The lowest band of a two-dimensional electron in a reversing magnetic field

H = −∂²/∂x² + (−i∂/∂y − A(x))² acts in the continuum plane. The field B = A′ is 1 for x < 0, −2 for 0 < x < 1.5, −0.5 for 1.5 < x < 2.5 and 1 for x > 2.5, and A(0) = 0. Enclose E, the bottom of the spectrum.

Bounds are rounded outwards (lower ones down, upper ones up), and the least values of G and the parabolas' minima are rounded down. Gaps come from the printed numbers.

Here A = x, −2x, −½x − 2.25 and x − 6 in turn. For ψ = e^(iky)f(x), the potential for f is (A − k)², with lowest level E(k). The commutator of the two velocities gives H ≥ −B ≥ −1. Keeping some kinetic energy, H ≥ −0.99∂²/∂x² + 0.1B, a potential with steps 0.1, −0.2, −0.05 and 0.1 whose spectrum starts above 0.036.

From above, take f = 5x − x² on 0 < x < 5, and 0 elsewhere.
x | ∫f² | ∫f′² | ∫Af² | ∫A²f²
0 to 1.5 | 1359/80 | 39/2 | −2349/64 | 19197/224
1.5 to 2.5 | 8423/240 | 4/3 | −109967/960 | 2517209/6720
2.5 to 5 | 625/12 | 125/6 | −18125/128 | 358125/896
The best k is ⟨A⟩ ≈ −2.811395, with energy 0.4000 + 8.2558 − 7.9039, so E ≤ 0.752.

At k = −2.9, for any continuous F, expanding ∫(f′ + Ff)² ≥ 0 bounds E(k) by the least of G = F′ − F² + (A + 2.9)².
x | F | G | least
below 0 | 1.3 + 0.5x | 7.22 + 4.5x + 0.75x² | 0.470
0 to 0.25 | 1.3 − 5.28x | 1.44 + 2.128x − 23.8784x² | 0.479
0.25 to 0.5 | 0.64 − 2.64x | 5.3604 − 8.2208x − 2.9696x² | 0.507
0.5 to 0.75 | −0.32 − 0.72x | 7.5876 − 12.0608x + 3.4816x² | 0.500
0.75 to 1 | −1.1 + 0.32x | 7.52 − 10.896x + 3.8976x² | 0.521
1 to 1.25 | −1.5 + 0.72x | 6.88 − 9.44x + 3.4816x² | 0.520
1.25 to 1.5 | −1.5 + 0.72x | 6.88 − 9.44x + 3.4816x² | 0.481
1.5 to 1.75 | −1.38 + 0.64x | −0.8419 + 1.1164x − 0.1596x² | 0.473
1.75 to 2 | −1.17 + 0.52x | −0.4264 + 0.5668x − 0.0204x² | 0.503
2 to 2.25 | −0.93 + 0.4x | −0.0424 + 0.094x + 0.09x² | 0.505
2.25 to 2.5 | −0.66 + 0.28x | 0.2669 − 0.2804x + 0.1716x² | 0.504
2.5 to 2.75 | −0.96 + 0.4x | 9.0884 − 5.432x + 0.84x² | 0.502
2.75 to 3 | −1.4 + 0.56x | 8.21 − 4.632x + 0.6864x² | 0.491
3 to 3.25 | −1.76 + 0.68x | 7.1924 − 3.8064x + 0.5376x² | 0.500
3.25 to 3.5 | −1.89 + 0.72x | 6.7579 − 3.4784x + 0.4816x² | 0.483
3.5 to 3.75 | −1.89 + 0.72x | 6.7579 − 3.4784x + 0.4816x² | 0.477
3.75 to 4 | −1.89 + 0.72x | 6.7579 − 3.4784x + 0.4816x² | 0.486
above 4 | −2.61 + 0.9x | 3.6979 − 1.502x + 0.19x² | 0.729
So E(−2.9) ≥ 0.470, against an uncertified estimate of 0.639.

Outside −6 ≤ k ≤ 2.5, |A − k| ≥ 2.5 for 0 ≤ x ≤ 2.5. Any zero of A − k then has 2.5 magnetic lengths of uniform field on each side. Cut out with Neumann ends, that oscillator starts above 0.98|B|, and the potential is higher everywhere else, so E(k) ≥ 0.98. In between, E(k) − k² is a minimum of functions linear in k, so it's concave and lies above its chords. Fine step potentials bound E(k) at each node:
k | E(k) ≥ | parabola below E back to the last node (rounded) | its minimum
−6 | 0.999 | – | –
−5 | 0.999 | k² + 11.0000k + 30.9990 | 0.749 at −5.50
−4 | 0.999 | k² + 9.0000k + 20.9990 | 0.749 at −4.50
−3.3 | 0.743 | k² + 6.93429k + 12.73614 | 0.715 at −3.47
−3 | 0.643 | k² + 5.9667k + 9.5430 | 0.643 at −3
−2.9 | 0.639 | k² + 5.8600k + 9.2230 | 0.638 at −2.93
−2.6 | 0.695 | k² + 5.6867k + 8.7203 | 0.635 at −2.84
−2 | 0.919 | k² + 4.9733k + 6.8657 | 0.682 at −2.49
−1.4 | 0.852 | k² + 3.2883k + 3.4957 | 0.792 at −1.64
−1 | 0.779 | k² + 2.2175k + 1.9965 | 0.767 at −1.11
−0.6 | 0.845 | k² + 1.7650k + 1.5440 | 0.765 at −0.88
0 | 0.999 | k² + 0.8567k + 0.9990 | 0.815 at −0.43
1.2 | 0.999 | k² − 1.2000k + 0.9990 | 0.639 at 0.60
1.8 | 0.999 | k² − 3.0000k + 3.1590 | 0.909 at 1.50
2.5 | 0.999 | k² − 4.3000k + 5.4990 | 0.876 at 2.15
The weakest stretch, −2.9 to −2.6, gives E ≥ 0.635.

Finite elements at k = −2.915 give E ≤ 0.639108. Adding nodes where the bound is weakest, with each E(k) bounded to five places:
nodes | weakest k | lower | gap/max abs(B) | seconds
2 | −1.75 | −18 | 9.3 | 0.9
4 | −3.99 | −3.1 | 1.9 | 2
7 | −1.02 | −0.05 | 0.34 | 2
11 | 1.85 | 0.577 | 0.031 | 4
16 | −2.93 | 0.63847 | 3.2e-4 | 6
18 | −2.91 | 0.639041 | 3.4e-5 | 6
With 18 nodes, the parabolas stay above the unrounded upper bound outside [−2.93, −2.9], so any minimizing k lies there.

At k = −2.915, ⟨x⟩ ≈ 2.55, ⟨(A − k)²⟩ ≈ 0.273 and E″ ≈ 1.3, and the regions hold 3.3e-4, 0.1106, 0.3681 and 0.5209 of the state (uncertified). The band dips at least 0.360 below the bulk Landau level 1.